⁵⁰Cr in Elliott's model with Majorana exchange and spin–orbit coupling: Casimir bounds

⁵⁰Cr is modelled as four protons and six neutrons in the pf shell, a finite basis of ten oscillator orbitals, outside ⁴⁰Ca. In MeV,
H = −0.01 Q·Q − M − Σl·s,
where Q = Σ √(16π/5) r²Y₂ is Elliott's quadrupole operator within the shell (oscillator length 1), M sums the exchange of positions over all pairs, and Σl·s is the spin–orbit coupling. Bound the ground-state energy E.

Bounds are rounded outwards (lower ones down, upper ones up). Gaps come from the printed numbers.

E is at least the sum of the terms' separate minima, which group theory bounds. Q·Q = 4C − 3L(L + 1) ≤ 4C, with the SU(3) Casimir C = λ² + μ² + λμ + 3λ + 3μ. The orbital symmetry is a Young diagram of 10 boxes, with at most four columns (for the four spin–isospin states), the first two holding at least 6. Its greatest C comes from giving its rows to orbitals (n_z, n_x, n_y) in an extreme order, with λ = Σ(n_z − n_x) and μ = Σ(n_x − n_y). For [4 4 2],
4·(3,0,0) + 4·(2,1,0) + 2·(2,0,1) = (24, 4, 2), so (λ, μ) = (20, 2) and C = 510.
Another order gives 4·(3,0,0) + 4·(2,1,0) + 2·(1,2,0) = (22, 8, 0), so (λ, μ) = (14, 8) and C = 438.
M is fixed by the diagram, as pairs in a row minus pairs in a column: 13 − 8 = 5.
The best eight of the 23 diagrams are:
diagram | quanta | (λ, μ) | C | M | −0.04 C − M
[4 4 2] | (24, 4, 2) | (20, 2) | 510 | 5 | −25.4
[4 3 3] | 4·(3,0,0) + 3·(2,1,0) + 3·(2,0,1) = (24, 3, 3) | (21, 0) | 504 | 3 | −23.16
[4 4 1 1] | 4·(3,0,0) + 4·(2,1,0) + (2,0,1) + (1,2,0) = (23, 6, 1) | (17, 5) | 465 | 3 | −21.6
[4 3 2 1] | 4·(3,0,0) + 3·(2,1,0) + 2·(2,0,1) + (1,2,0) = (23, 5, 2) | (18, 3) | 450 | 0 | −18
[4 3 1 1 1] | 4·(3,0,0) + 3·(2,1,0) + (2,0,1) + (1,2,0) + (1,1,1) = (22, 6, 2) | (16, 4) | 396 | −3 | −12.84
[4 2 2 2] | 4·(3,0,0) + 2·(2,1,0) + 2·(2,0,1) + 2·(1,2,0) = (22, 6, 2) | (16, 4) | 396 | −3 | −12.84
[3 3 3 1] | 3·(3,0,0) + 3·(2,1,0) + 3·(2,0,1) + (1,2,0) = (22, 5, 3) | (17, 2) | 384 | −3 | −12.36
[4 2 2 1 1] | 4·(3,0,0) + 2·(2,1,0) + 2·(2,0,1) + (1,2,0) + (1,1,1) = (22, 5, 3) | (17, 2) | 384 | −5 | −10.36

Next, l·s is 3/2 in f7/2, 1/2 in p3/2, −1 in p1/2 and −2 in f5/2. Filling in that order with protons and with neutrons, Σl·s ≤ [4·(3/2)] + [6·(3/2)] = 15. Together, E ≥ −25.4 − 1·15 = −40.4 MeV.

The density-matrix conditions DQG (⟨O†O⟩ ≥ 0 for O quadratic in the nucleon operators) and T1, T2 (⟨O†O + OO†⟩ ≥ 0 for cubic O), averaged over isospin with ⟨T²⟩ ≥ 2, treat the terms together. The caps Q·Q ≤ 2040, M ≤ 5 and Σl·s ≤ 15 can be added to them. Gaps to the best upper bound are shares of the quadrupole energy's cap, 20.4 MeV, and the relaxations' means are uncertified.
method | bound | gap | ⟨Q·Q⟩ | ⟨M⟩ | ⟨Σl·s⟩ | time
separate minima | ≥ −40.40 | 69% | – | – | – | –
DQG | ≥ −33.65 | 36% | 2424.91 | 5.34 | 4.05 | 0.3 s
DQG, caps | ≥ −32.68 | 31% | 2040.00 | 4.27 | 8.00 | 0.3 s
DQG, T1, T2 | ≥ −30.09 | 18% | 1992.76 | 4.77 | 5.38 | 27 s
DQG, T1, T2, caps | ≥ −30.09 | 18% | 1992.76 | 4.77 | 5.38 | 28 s
Hartree–Fock | ≤ −26.37 | – | 1811.45 | 3.49 | 4.76 | 0.2 s

The DQG optimum exceeds Q·Q's cap by 384.91 and M's cap by 0.34. Adding one cap alone raises its bound to −32.68 for Q·Q and −33.61 for M, and the other changes nothing to these digits. With T1 and T2, the caps add nothing to these digits. In the best trial state, the terms fall short of their caps by 0.01·(2040 − 1811.45) ≈ 2.29 MeV (Q·Q), 1·(5 − 3.49) ≈ 1.51 MeV (M) and 1·(15 − 4.76) ≈ 10.24 MeV (Σl·s). In all, −30.09 ≤ E ≤ −26.37 MeV, with the lower bound from the row for DQG, T1 and T2, whose own certificate isn't printed. Since no other term can pass its cap, the ground state has ⟨Q·Q⟩ ≥ (26.37 − 1·5 − 1·15)/0.01 ≥ 637.